Temple's bound with a proved gap for a 12-site piece of the triangular lattice in the Hubbard model

The sites, with one orbital each, lie on a triangular grid:

   1
 2   3   4
   5   6   7   8
     9  10  11
  12

The 21 nearest-neighbour bonds are 1–2–3–4, 5–6–7–8, 9–10–11, 1–3, 2–5, 3–5, 3–6, 4–6, 4–7, 5–9, 6–9, 6–10, 7–10, 7–11, 8–11 and 9–12. The Hamiltonian is H = −t Σ hᵢⱼ + U Σ nᵢ↑nᵢ↓, where hᵢⱼ = Σσ (c†ᵢσ cⱼσ + h.c.) hops along a bond. Here t = 1 and U = 6, so energies are in units of t.

With five electrons and total spin 1/2, this finite lattice model has 8,580 multiplets, with energies E₀ ≤ E₁ ≤ …. We bound E₀ from both sides, using only products of the Hamiltonian with vectors.

Bounds are rounded outwards: lower ones (including Temple's ρ) down, and upper ones (the mean energies) up. Differences and percentages come from the printed numbers.

Temple's inequality says that a state with mean energy m and variance σ² gives E₀ ≥ m − σ²/(ρ − m), provided that m < ρ ≤ E₁. It follows from ⟨(H − E₀)(H − ρ)⟩ ≥ 0. A Ritz value for E₁ is an upper bound, so it can't serve as ρ. But the repulsion is positive, so no level Eⱼ falls as U grows, and at U = 0 all are known. The one-electron levels are −4.065, −2.562, −1.561, −0.915, −0.114, 0, 0.886, 1, 1.500, 1.562, 2 and 2.270. Listing their occupations from the lowest up, the free doublets begin:

level | occupations | energy
E₀ | 221 | −14.815
E₁ | 2201 | −14.169
E₂ | 212 | −13.814
E₃ | 22001 | −13.368
E₄ | 220001 | −13.254
E₅–E₆ | 2111 | −13.168
E₇ | 2102 | −12.522

The free E₁ gives ρ = −14.169, but at U = 6 the best trial state has m = −12.886082, which is above it. So start from E₇ ≥ −12.522 and raise U in steps, with the start and the steps planned from the numerical low spectrum up to the final U. Eⱼ ≥ x means that at most j levels lie below x, so finding i of them in a window under x leaves at most j − i below the window, there and at all larger U. Residuals verify each value to 10⁻⁴ (0.1 s in all, without the planning).

U | known | eigenvalues found below that | conclusion
1.3 | E₇ ≥ −12.522 | −12.5317, −12.5703, −12.6438 | E₄ ≥ −12.644
1.75 | E₄ ≥ −12.644 | −12.6568 | E₃ ≥ −12.657
2.8 | E₃ ≥ −12.657 | −12.6629 | E₂ ≥ −12.663
3.9 | E₂ ≥ −12.663 | −12.6746 | E₁ ≥ −12.675

So ρ = −12.675 is valid at U = 6, whereas such a chain from E₄ or E₅ is estimated to end near −13.30 or −13.36. The trial states are Lanczos vectors grown from the free ground doublet, which has Σ⟨nᵢ↑nᵢ↓⟩ = 2×0.02301 + 2×0.04868 + 2×0.09508 + 0.01068 + 2×0.04777 + 0.06072 + 0.03766 + 0.00077 = 0.53891, and so m ≈ −14.815 + 6×0.53891. The tridiagonal matrix begins with −11.58, −0.85, 6.19, −0.66, 0.94 on its diagonal and 3.68, 4.41, 7.47, 6.06 beside it. Lehmann's bound is Temple's for the vector of the same Krylov space that makes it highest. Widths are shares of the 1.31 that m gains in all.

Lanczos steps | m ≥ E₀ | σ² | ρ − m | Temple | width | Lehmann | width
0 | −11.581 | 13.6 | −1.094 | no bound | – | no bound | –
1 | −12.7247 | 1.708 | 0.0497 | −47.1 | 2624% | −46.1 | 2548%
2 | −12.8214 | 0.304 | 0.1464 | −14.90 | 159% | −14.59 | 135%
3 | −12.854 | 0.134 | 0.179 | −13.61 | 58% | −13.36 | 39%
4 | −12.868 | 0.0710 | 0.193 | −13.24 | 28% | −13.08 | 16%
6 | −12.879 | 0.0264 | 0.204 | −13.01 | 10% | −12.931 | 4.0%
8 | −12.883 | 0.0100 | 0.208 | −12.932 | 3.7% | −12.902 | 1.5%
10 | −12.8853 | 0.00273 | 0.2103 | −12.899 | 1.0% | −12.8910 | 0.44%
12 | −12.88578 | 0.00111 | 0.21078 | −12.8911 | 0.41% | −12.8877 | 0.15%
15 | −12.88602 | 0.000309 | 0.21102 | −12.8875 | 0.11% | −12.88650 | 0.037%
20 | −12.886082 | 0.0000030 | 0.211082 | −12.886097 | 0.0011% | −12.886092 | 0.00076%

Taking E₀ ≈ −12.886082, after four steps the upper bound is off by 0.018 and Temple's by 0.35. The inequality allows the admixed states to sit at ρ, 0.211 above E₀, while their typical excitation energy σ²/(m − E₀) is 0.0710/0.018 ≈ 3.9. The numerical E₁ ≈ −12.226 in place of ρ would narrow Temple's last bracket by a factor of 3.13. Temple's last bound is −12.886097, and Lehmann's best gives −12.886092 ≤ E₀ ≤ −12.886082. This doublet is nondegenerate, with the next at least 0.211082 higher.